Sturmian bounds for H₅⁴⁺ as a square pyramid

Nuclei 1–4 (charge 1) are at height z = 0, 2.8 from the z axis, at azimuths 0°, 90°, 180° and 270°; nucleus 5 (charge 1) is at (0,0,4). They are held fixed. An electron in ℝ³, at distances r₁, …, r₅ from them, has H = −½Δ − 1/r₁ − … − 1/r₅ in atomic units. We enclose its ground energy E.

Bounds are rounded outwards (lower ones down, upper ones up), and the ratios Mv/v up for E's lower bound and down for its upper one. Gaps and percentages of −E come from the printed bounds.

The point group C₄v makes the sites within {1–4} equivalent. The table gives the distances Rᵢⱼ, the potential of the other charges Zⱼ, and ⟨H⟩ (rounded up) in each nucleus's own 1s orbital. Distances, overlaps and matrices are shown rounded, but used unrounded.
site | to 1 | to 2 | to 3 | to 4 | to 5 | Σ Zⱼ/Rᵢⱼ | 1s energy
1 | 0 | 3.96 | 5.6 | 3.96 | 4.88 | 0.888 | −1.38
5 | 4.88 | 4.88 | 4.88 | 4.88 | 0 | 0.819 | −1.31
Site 1 gives E ≤ −1.38, and merging all 5 units of charge gives E ≥ −12.5.

In the inner product of −½Δ + k²/2, k/rᵢ = Σₙ Pᵢₙ/n, where Pᵢₙ projects on the n² Sturmians of shell n about site i (hydrogen orbitals, all with exponent k). So H ≥ −k²/2 exactly when K = Σ ZᵢPᵢₙ/n is at most k (Birman–Schwinger). Past shell N, replacing 1/n by 1/(N+1) raises K and gives a lower bound on E, while replacing it by 0 gives an upper bound. As Σₙ Pᵢₙ = 1, either leaves a finite matrix.

For N = 1, K ≤ 2.5 + ½Σ ZᵢPᵢ₁, and that sum's nonzero eigenvalues are those of Mᵢⱼ = S(Rᵢⱼ)Zⱼ, with the overlap S(R) = (1+kR)e^(−kR). For a positive v, the top one lies between the least and greatest (Mv)ᵢ/vᵢ (Collatz–Wielandt). At k = 3.05, S(3.96) = 7.4×10⁻⁵ and the rest are under 0.0005. With v = 1 the greatest ratio is 1.001. So K ≤ 2.5 + 1.001/2 ≤ 3.05, and E ≥ −4.65125.
For the upper bound, K ≥ Σ ZᵢPᵢ₁. At k = 1.13, S(3.96) = 0.062, S(4.88) = 0.026 and S(5.6) = 0.013. With v = 1 on {1–4} alone the least ratio is 1.137. So K reaches 1.137 ≥ 1.13, and E ≤ −0.63845.

More shells, with k tuned, give these bounds in interval arithmetic. Only functions invariant under C₄v are needed, as the ground state is positive.
N | functions | tail 5/(N+1) | lower | upper | gap/(−E) | time
1 | 2 | 5/2 | −4.51 | −0.65 | 252% | 20 ms
2 | 7 | 5/3 | −2.73 | −0.83 | 124% | 20 ms
3 | 16 | 5/4 | −2.02 | −1.11 | 59% | 20 ms
4 | 30 | 1 | −1.71 | −1.34 | 24% | 20 ms
6 | 80 | 5/7 | −1.569 | −1.493 | 5.0% | 30 ms
8 | 166 | 5/9 | −1.546 | −1.513 | 2.2% | 70 ms
12 | 488 | 5/13 | −1.5364 | −1.5266 | 0.64% | 0.4 s
16 | 1076 | 5/17 | −1.5342 | −1.5295 | 0.31% | 1.9 s
19 | 1740 | 1/4 | −1.5335 | −1.5305 | 0.20% | 5.7 s
From N = 12 to 19 the gap falls like N^−2.6. The upper bound passes site 1's −1.38 by N = 6. An uncertified Ritz calculation in 251 Gaussians gives −1.5323.

A cut only misprices the weight beyond it. Here, uncertified, are the N = 19 trial state's weights ⟨Pᵢₙ⟩ in percent, the Gaussians' ⟨1/rᵢ⟩ = −∂E/∂Zᵢ, and the same derivative of the N = 2 lower bound.
site | n=1 | 2 | 3 | 4 | 5 | 6 | 7 | n>7 | ⟨1/rᵢ⟩ | at N=2
1 | 14.1 | 12.6 | 17.6 | 22.7 | 16.9 | 5.9 | 2.6 | 7.6 | 0.396 | 1.15
5 | 3.6 | 5.1 | 12.6 | 25.9 | 28.2 | 11.2 | 2.4 | 11.0 | 0.271 | 0.803
So ⟨−½Δ⟩ ≈ −1.532 + 4×0.396 + 0.271 ≈ 0.32. Cutting only some sites from 12 shells to 2 drops the lower bound from −1.537 to −2.723 for {1–4} (77% of −E) and −1.695 for {5} (10%).

Changing the charge of {5}, at N = 12:
charge | E
0.25 | [−1.3588, −1.3494]
0.5 | [−1.4156, −1.4059]
0.75 | [−1.4739, −1.4641]
1 | [−1.5364, −1.5266]
1.25 | [−1.655, −1.627]
1.5 | [−1.988, −1.911]
E is concave in it, with slope −⟨1/r₅⟩. So the chords from 1 to 0.25 and 1.25 prove 0.22 ≤ ⟨1/r₅⟩ ≤ 0.514.